Ground-state bootstrap of a star of quartic oscillators

On the whole of ℝ⁴, with ħ = 1, H = ½(p_x² + p_y² + p_z² + p_w²) + V and
  V = (x² + y² + z² + w²) + 0.1(x⁴ + y⁴ + z⁴ + w⁴) + 2[(x − w)² + (x − z)²] + 2xy − 0.1x².
Bound the ground energy E₀ on both sides.

Bounds, including derived ones, are rounded outwards (lower ones down, upper ones up). Widths, growth factors and percentages come from the printed numbers, and keep two significant digits.

Expanded, V = 0.1x⁴ + 0.1y⁴ + 0.1z⁴ + 0.1w⁴ + 4.9x² + 2xy − 4xz − 4xw + y² + 3z² + 3w². The ground state is invariant under (x, y, z, w) → (−x, −y, −z, −w) and (z, w) → (w, z). The partial derivatives of V are
  V_x = 0.4x³ + 9.8x + 2y − 4z − 4w
  V_y = 0.4y³ + 2x + 2y
  V_z = 0.4z³ − 4x + 6z
  V_w = 0.4w³ − 4x + 6w
Stationarity, ⟨[H, O]⟩ = 0, gives
  O = xp_x: ⟨p_x²⟩ = 0.4⟨x⁴⟩ + 9.8⟨x²⟩ + 2⟨xy⟩ − 4⟨xz⟩ − 4⟨xw⟩
  O = yp_y: ⟨p_y²⟩ = 0.4⟨y⁴⟩ + 2⟨xy⟩ + 2⟨y²⟩
  O = zp_z: ⟨p_z²⟩ = 0.4⟨z⁴⟩ − 4⟨xz⟩ + 6⟨z²⟩
  O = xp_y − yp_x: −0.4⟨x³y⟩ + 0.4⟨xy³⟩ + 2⟨x²⟩ − 7.8⟨xy⟩ − 2⟨y²⟩ + 4⟨yz⟩ + 4⟨yw⟩ = 0
  O = xp_z − zp_x: −0.4⟨x³z⟩ + 0.4⟨xz³⟩ − 4⟨x²⟩ − 3.8⟨xz⟩ − 2⟨yz⟩ + 4⟨z²⟩ + 4⟨zw⟩ = 0
  O = xp_w − wp_x: −0.4⟨x³w⟩ + 0.4⟨xw³⟩ − 4⟨x²⟩ − 3.8⟨xw⟩ − 2⟨yw⟩ + 4⟨zw⟩ + 4⟨w²⟩ = 0
So E₀ = ⟨ε⟩, with ε = 0.3x⁴ + 0.3y⁴ + 0.3z⁴ + 0.3w⁴ + 9.8x² + 4xy − 8xz − 8xw + 2y² + 6z² + 6w².

Every state has ⟨O†O⟩ ≥ 0, and the ground state also has ⟨O†[H, O]⟩ ≥ 0, as O cannot lower its energy. For O = ∂_x + W, with a polynomial W, these are ⟨P⟩ ≥ 0 and ⟨N⟩ ≥ 0, where
  P = xV_x + W² − W_x, N = ½V_xx − 2WV_x + 0.5|∇W|², and likewise in the other variables.

From below:
  O = ∂_x + 2.9x + 0.51y − 0.8z − 0.8w: P₁ = 0.4x⁴ + 18.21x² + 4.958xy − 8.64xz − 8.64xw + 0.2601y² − 0.816yz − 0.816yw + 0.64z² + 1.28zw + 0.64w² − 2.9
  O = ∂_y + 0.51x + 1.4y + 0.11z + 0.11w: P₂ = 0.4y⁴ + 0.2601x² + 3.428xy + 0.1122xz + 0.1122xw + 3.96y² + 0.308yz + 0.308yw + 0.0121z² + 0.0242zw + 0.0121w² − 1.4
  O = ∂_z − 0.8x + 0.11y + 2.3z − 0.14w: P₃ = 0.4z⁴ + 0.64x² − 0.176xy − 7.68xz + 0.224xw + 0.0121y² + 0.506yz − 0.0308yw + 11.29z² − 0.644zw + 0.0196w² − 2.3
  O = ∂_w − 0.8x + 0.11y − 0.14z + 2.3w: P₄ = 0.4w⁴ + 0.64x² − 0.176xy + 0.224xz − 7.68xw + 0.0121y² − 0.0308yz + 0.506yw + 0.0196z² − 0.644zw + 11.29w² − 2.3
  ε − 0.498P₁ − 0.493P₂ − 0.506P₃ − 0.506P₄ = 0.1008x⁴ + 0.1028y⁴ + 0.0976z⁴ + 0.0976w⁴ − 0.0444893x² + 0.019024xy + 0.0201414xz + 0.0201414xw − 0.094055y² + 0.0140728yz + 0.0140728yw − 0.0473429z² + 0.0023574zw − 0.0473429w² + 4.462
This is 4.408 plus a sum of squares, whose exact Gram matrix has size 11.
Hence E₀ ≥ 4.408.

Give weight 1 to x, y, z and w and weight 2 to each momentum. Both conditions, for all O up to a total weight, and stationarity, for products of two such O, form a semidefinite program in the moments. Its least and greatest ⟨H⟩ bound E₀, and its duals are checked exactly. The width between the bounds is relative to the zero-point energy, E₀ − min V ≈ 4.49.

constraints | free moments | lower | upper | width | seconds
⟨V⟩ with position moments only | 29 | −0.0001 | none | — | 0.04
weight 2, without ⟨O†[H, O]⟩ ≥ 0 | 26 | 4.425 | none | — | 0.05
weight 2 (19 operators) | 26 | 4.425 | 4.574 | 0.033 | 0.08
weight 3 (55 operators) | 88 | 4.490381 | 4.4920 | 3.6×10⁻⁴ | 0.8
weight 4 (140 operators) | 228 | 4.49043995 | 4.4904419 | 4.3×10⁻⁷ | 22

Trial states give E₀ ≤ 4.788 (Hartree product) and E₀ ≤ 4.49044006 (15 oscillator states a variable). The bootstrap's upper bound passes the first at weight 2.

With constraints left out at weight 3, each bound's distance from the opposite end of the best interval, [4.49043995, 4.49044006], grows by the factor in brackets:

restriction | lower | upper
no O above weight 2 mixes variables | 4.48988 (×9.5) | 4.4940 (×2.3)
⟨O†[H, O]⟩ ≥ 0 only to weight 2, stationarity kept | 4.425 (×1100) | 4.574 (×54)
⟨O†O⟩ only to weight 2 | 4.425 (×1100) | 4.574 (×54)
no O of weight 3 acts on x | 4.4858 (×79) | 4.4942 (×2.4)
no O of weight 3 acts on z or w | 4.467 (×400) | 4.514 (×15)

The same constraints bound other means. The further columns are uncertified.

mean of | certified at weight 3 | a loose optimum at weight 2, without ⟨O†[H, O]⟩ ≥ 0 | Hartree product state
x² | [0.22967, 0.23019] | 0.24 | 0.16
y² | [0.3736, 0.3760] | 0.42 | 0.32
z² | [0.24231, 0.24263] | 0.25 | 0.20
xy | [−0.08862, −0.08763] | −0.11 | 0 within 10⁻⁴
zw | [0.04295, 0.04323] | 0.051 | 0 within 10⁻⁴
yw | [−0.04822, −0.04754] | −0.061 | 0 within 10⁻⁴
x⁴ | [0.1567, 0.1588] | 0.060 | 0.075
p_x² | [1.46718, 1.46752] | 1.45 | 1.58

The covariance of x and y is in [−0.08862, −0.08763], so they are anticorrelated. O = −0.69x + y − 0.52z − 0.52w + 0.01x³ − 0.02x²y has zero mean, ⟨O[H, O]⟩ ≤ 0.997 and ⟨O²⟩ ≥ 0.9662, so E₁ − E₀ ≤ 1.032 (diagonalization gives 1.025). A Gaussian with variances 0.16, 0.32, 0.2 and 0.2 gives E₀ ≤ 4.789, above the best upper bound by 6.6% of the zero-point energy.